Magnetization steps of spins 1/2 on a ring of 7 diamonds

All 21 sites have spin s = 1/2. H = Σ J Sᵢ·Sⱼ over 35 bonds:
J = 1 on the path 1–2–…–21, 1–3, 1–20, 1–21, 2–4, 4–6, 5–7, 7–9, 8–10, 10–12, 11–13, 13–15, 14–16, 16–18, 17–19, 19–21
Bound the lowest energy E(S) of each total spin. With M the total Sᶻ, which M are provably the ground state's in H − hM?

Bounds on E(S) are rounded outwards (lower ones down, upper ones up). Gaps, steps and percentages come from the printed numbers.

The polarized state has E(21/2) = 35×0.25 = 8.75. A magnon Σ uᵢS⁻ᵢ lowers this by ε if εuᵢ = Σⱼ J sⱼ(uᵢ − uⱼ). Here Σⱼ J sⱼ is 2 on {1,4,7,10,13,16,19} and 1.5 on {2,3,5,6,8,9,11,12,14,15,17,18,20,21}, which leads to ε(ε − 2)⁷(ε − 3)(ε⁶ − 9ε⁵ + (61/2)ε⁴ − 48ε³ + 35ε² − (21/2)ε + 7/8)² = 0. The largest ε is 3. Magnons are bosons whose hard cores and SᶻSᶻ repulsion (J > 0) only raise the energy, so E(21/2 − k) ≥ 8.75 − 3k, and ε is the saturation field. A mode with this ε has u = 2 on {1,4,7,10,13,16,19} and −1 on {2,3,5,6,8,9,11,12,14,15,17,18,20,21}.

For S = 9/2, split H − 1.5M into solvable pieces and their symmetry images, whose minima add up to a lower bound. S(A) sums the spins on the sites A, and a ⊗ b → c gives the sizes of two spins and of their sum. M′ is a piece's own M:
  0.5 S₁·S(2,3,20,21) is least at 1/2 ⊗ 2 → 3/2: 0.5×(−1.5) = −0.75 [7 images]
  0.25 S(1,2,3)² − 0.75M′ is least at spin 1/2: 0.25×0.75 − 0.75×(1/2) = −0.1875 [14 images]
Bonds in several pieces get their full J: 2×0.5 = 1 on 1–2, 2–3 (and bonds equivalent by symmetry). The pieces' fields total 2×0.75 = 1.5 on every site. Subtract the squares' s(s+1) terms, 7.875. The sum is −7×0.75 − 14×0.1875 − 7.875 = −15.75, so at M = S, E(S) ≥ −15.75 + 1.5S.

A moment bound minimizes ⟨H⟩ requiring only ⟨O†O⟩ ≥ 0 for spin polynomials O of a given degree (at degree 3, scalars and vectors on connected sites), and that S² acts as S(S+1) in the moments used. From degree 2 it also uses two facts about a sector's lowest state: ⟨[H, Sᵢ·Sⱼ×Sₖ]⟩ = 0, and ⟨[O, [H, O]]⟩ ≥ 0 for O = Σ c Sᵢ·Sⱼ. At S = 9/2 the sizes are 11 (<0.1 s), 341 (0.6 s) and 518 (1 s) moments. Certified bounds on E(S), with the pieces retuned for each S:
S | multiplets | magnons ≥ | pieces ≥ | degree 1 ≥ | degree 2 ≥ | degree 3 ≥ | trial ≤
19/2 | 20 | 5.750 | 5.750 | −6.751 | 5.722 | 5.749 | 5.750
17/2 | 189 | 2.750 | 2.750 | −9.465 | 2.698 | 2.785 | 2.824
15/2 | 1120 | −0.250 | −0.250 | −11.893 | −0.137 | −0.029 | 0.053
13/2 | 4655 | −3.250 | −3.250 | −14.036 | −2.747 | −2.586 | −2.482
11/2 | 14,364 | −6.250 | −6.250 | −15.750 | −5.014 | −4.832 | −4.722
9/2 | 33,915 | −9.250 | −9.000 | −15.666 | −6.951 | −6.785 | −6.669
7/2 | 62,016 | −12.250 | −10.500 | −15.437 | −8.501 | −8.449 | −8.428
5/2 | 87,210 | −15.250 | −10.500 | −15.062 | −8.734 | −8.551 | −8.428
3/2 | 90,440 | −18.250 | −10.500 | −14.535 | −8.826 | −8.624 | −8.520
1/2 | 58,786 | −21.250 | −10.500 | −13.937 | −8.826 | −8.695 | −8.631

Relative to the spectrum's width, about 8.75 + 8.631 = 17.381, the worst gaps to the trial energies are 73% for magnons (at S = 1/2), 13% for pieces (at S = 9/2), 72% for degree 1 (at S = 19/2), 1.8% for degree 2 (at S = 3/2) and 0.71% for degree 3 (at S = 5/2).

M = S is lowest wherever its trial energy − hS is below the lower bound − hS′ of every other spin S′. That proves these steps below saturation:
  M = 1/2 between h = 0 and −8.624 + 8.631 = 0.007
  M = 7/2 between h = −8.428 + 8.551 = 0.123 and −6.785 + 8.428 = 1.643
  M = 9/2 between h = −6.669 + 8.449 = 1.78 and −4.832 + 6.669 = 1.837
  M = 11/2 between h = −4.722 + 6.785 = 2.063 and −2.586 + 4.722 = 2.136
  M = 13/2 between h = −2.482 + 4.832 = 2.35 and −0.029 + 2.482 = 2.453
  M = 15/2 between h = 0.053 + 2.586 = 2.639 and 2.785 − 0.053 = 2.732
  M = 17/2 between h = 2.824 + 0.029 = 2.853 and 5.75 − 2.824 = 2.926
  M = 19/2 between h = 5.75 − 2.785 = 2.965 and 8.75 − 5.75 = 3
The widest of these, at 1/3 of the full M, spans 51% of the saturation field. The table leaves M = 3/2 and 5/2 undecided.